The zero-point energy of springs on a tree of six sites

Each site has a position x and a momentum p = −i∂/∂x. Enclose the lowest eigenvalue E₀ of
  (a) 2H = Σ pᵢ² + 2x₁² + 2x₂² + 2x₃² + 2x₄² + 2x₅² + 2x₆² + (x₁ − x₂)² + (x₂ − x₃)² + (x₃ − x₄)² + (x₃ − x₅)² + (x₃ − x₆)²
  (b) 2H = Σ pᵢ² + 3x₁² + 4x₂² + 4x₃² + 4x₄² + 4x₅² + 4x₆² + 2(x₁ − x₂)² + (x₂ − x₃)² + (x₃ − x₄)² + (x₃ − x₅)² + (x₃ − x₆)²

Bounds are rounded outwards (lower ones down, upper ones up), and the rounded matrix W has its diagonal lowered where the proof needs it. Percentages come from the rounded numbers as printed.

(a) The potential is xᵀKx/2, with K = [[3, −1, 0, 0, 0, 0], [−1, 4, −1, 0, 0, 0], [0, −1, 6, −1, −1, −1], [0, 0, −1, 3, 0, 0], [0, 0, −1, 0, 3, 0], [0, 0, −1, 0, 0, 3]]. Dropping the springs gives E₀ ≥ 3√2 ≥ 4.2426, and a product of Gaussians gives E₀ ≤ ½Σ√Kᵢᵢ = 1 + 2√3 + √6/2 ≤ 5.6889. The exact answer is ½ tr √K, so let W be a rounded, symmetric √K. With A = ∇ + Wx and R = K − W², 2H = A†·A + ΣWᵢᵢ + xᵀRx. If R is diagonally dominant then R ⪰ 0, and ½ tr W is a lower bound. The energy of the state exp(−xᵀWx/2) exceeds that by ¼ tr(RW⁻¹), which is at most (tr R)/(4w) if W ⪰ w > 0.

Take W = [[1.6, −0.3, 0, 0, 0, 0], [−0.3, 1.8, −0.2, 0, 0, 0], [0, −0.2, 2.2, −0.2, −0.2, −0.2], [0, 0, −0.2, 1.6, 0, 0], [0, 0, −0.2, 0, 1.6, 0], [0, 0, −0.2, 0, 0, 1.6]].
Then R = [[0.35, 0.02, −0.06, 0, 0, 0], [0.02, 0.63, −0.2, −0.04, −0.04, −0.04], [−0.06, −0.2, 1, −0.24, −0.24, −0.24], [0, −0.04, −0.24, 0.4, −0.04, −0.04], [0, −0.04, −0.24, −0.04, 0.4, −0.04], [0, −0.04, −0.24, −0.04, −0.04, 0.4]], whose diagonal dominates by 0.27, 0.29, 0.02, 0.04, 0.04, 0.04. So E₀ ≥ 5.2. Gershgorin's discs give w = 1.3, and E₀ ≤ 5.2 + 3.18/(4·1.3) = 1511/260 ≤ 5.8116, which does not improve on the earlier upper bound.

Take W = [[1.68, −0.28, −0.02, 0, 0, 0], [−0.28, 1.94, −0.24, −0.02, −0.02, −0.02], [−0.02, −0.24, 2.36, −0.24, −0.24, −0.24], [0, −0.02, −0.24, 1.68, −0.02, −0.02], [0, −0.02, −0.24, −0.02, 1.68, −0.02], [0, −0.02, −0.24, −0.02, −0.02, 1.68]].
Then R = [[0.0988, 0.0088, 0.0136, −0.0104, −0.0104, −0.0104], [0.0088, 0.0992, 0.012, 0.014, 0.014, 0.014], [0.0136, 0.012, 0.1996, −0.0448, −0.0448, −0.0448], [−0.0104, 0.014, −0.0448, 0.1188, 0.0088, 0.0088], [−0.0104, 0.014, −0.0448, 0.0088, 0.1188, 0.0088], [−0.0104, 0.014, −0.0448, 0.0088, 0.0088, 0.1188]], whose diagonal dominates by 0.0452, 0.0364, 0.0396, 0.032, 0.032, 0.032. So E₀ ≥ 5.51. Gershgorin's discs give w = 1.36, and E₀ ≤ 5.51 + 0.754/(4·1.36) ≤ 5.6487.

Hence 5.51 ≤ E₀ ≤ 5.6487, a gap of 9.9% of the upper bound on what the springs add (5.6487 − 4.2426 = 1.4061). Numerically (uncertified) E₀ ≈ 5.6106, so the lower bound has 73% of the slack.

(b) Now K = [[5, −2, 0, 0, 0, 0], [−2, 7, −1, 0, 0, 0], [0, −1, 8, −1, −1, −1], [0, 0, −1, 5, 0, 0], [0, 0, −1, 0, 5, 0], [0, 0, −1, 0, 0, 5]]. Without springs, E₀ ≥ 5 + √3/2 ≥ 5.8660, and a product of Gaussians gives E₀ ≤ ½Σ√Kᵢᵢ = √2 + 2√5 + √7/2 ≤ 7.2093.

Take W = [[2.1, −0.4, 0, 0, 0, 0], [−0.4, 2.5, −0.2, 0, 0, 0], [0, −0.2, 2.7, −0.2, −0.2, −0.2], [0, 0, −0.2, 2.1, 0, 0], [0, 0, −0.2, 0, 2.1, 0], [0, 0, −0.2, 0, 0, 2.1]].
Then R = [[0.43, −0.16, −0.08, 0, 0, 0], [−0.16, 0.55, 0.04, −0.04, −0.04, −0.04], [−0.08, 0.04, 0.55, −0.04, −0.04, −0.04], [0, −0.04, −0.04, 0.55, −0.04, −0.04], [0, −0.04, −0.04, −0.04, 0.55, −0.04], [0, −0.04, −0.04, −0.04, −0.04, 0.55]], whose diagonal dominates by 0.19, 0.23, 0.31, 0.39, 0.39, 0.39. So E₀ ≥ 6.8. Gershgorin's discs give w = 1.7, and E₀ ≤ 6.8 + 3.18/(4·1.7) = 2471/340 ≤ 7.2677, which does not improve on the earlier upper bound.

Take W = [[2.18, −0.42, −0.02, 0, 0, 0], [−0.42, 2.56, −0.18, 0, 0, 0], [−0.02, −0.18, 2.78, −0.2, −0.2, −0.2], [0, 0, −0.2, 2.18, 0, 0], [0, 0, −0.2, 0, 2.18, 0], [0, 0, −0.2, 0, 0, 2.18]].
Then R = [[0.0708, −0.0128, 0.0236, −0.004, −0.004, −0.004], [−0.0128, 0.2376, −0.0472, −0.036, −0.036, −0.036], [0.0236, −0.0472, 0.1188, −0.008, −0.008, −0.008], [−0.004, −0.036, −0.008, 0.2076, −0.04, −0.04], [−0.004, −0.036, −0.008, −0.04, 0.2076, −0.04], [−0.004, −0.036, −0.008, −0.04, −0.04, 0.2076]], whose diagonal dominates by 0.0224, 0.0696, 0.024, 0.0796, 0.0796, 0.0796. So E₀ ≥ 7.03. Gershgorin's discs give w = 1.74, and E₀ ≤ 7.03 + 1.05/(4·1.74) ≤ 7.1809.

Hence 7.03 ≤ E₀ ≤ 7.1809, a gap of 11% of the upper bound on what the springs add (7.1809 − 5.866 = 1.3149). Numerically E₀ ≈ 7.1424, so the lower bound has 74% of the slack.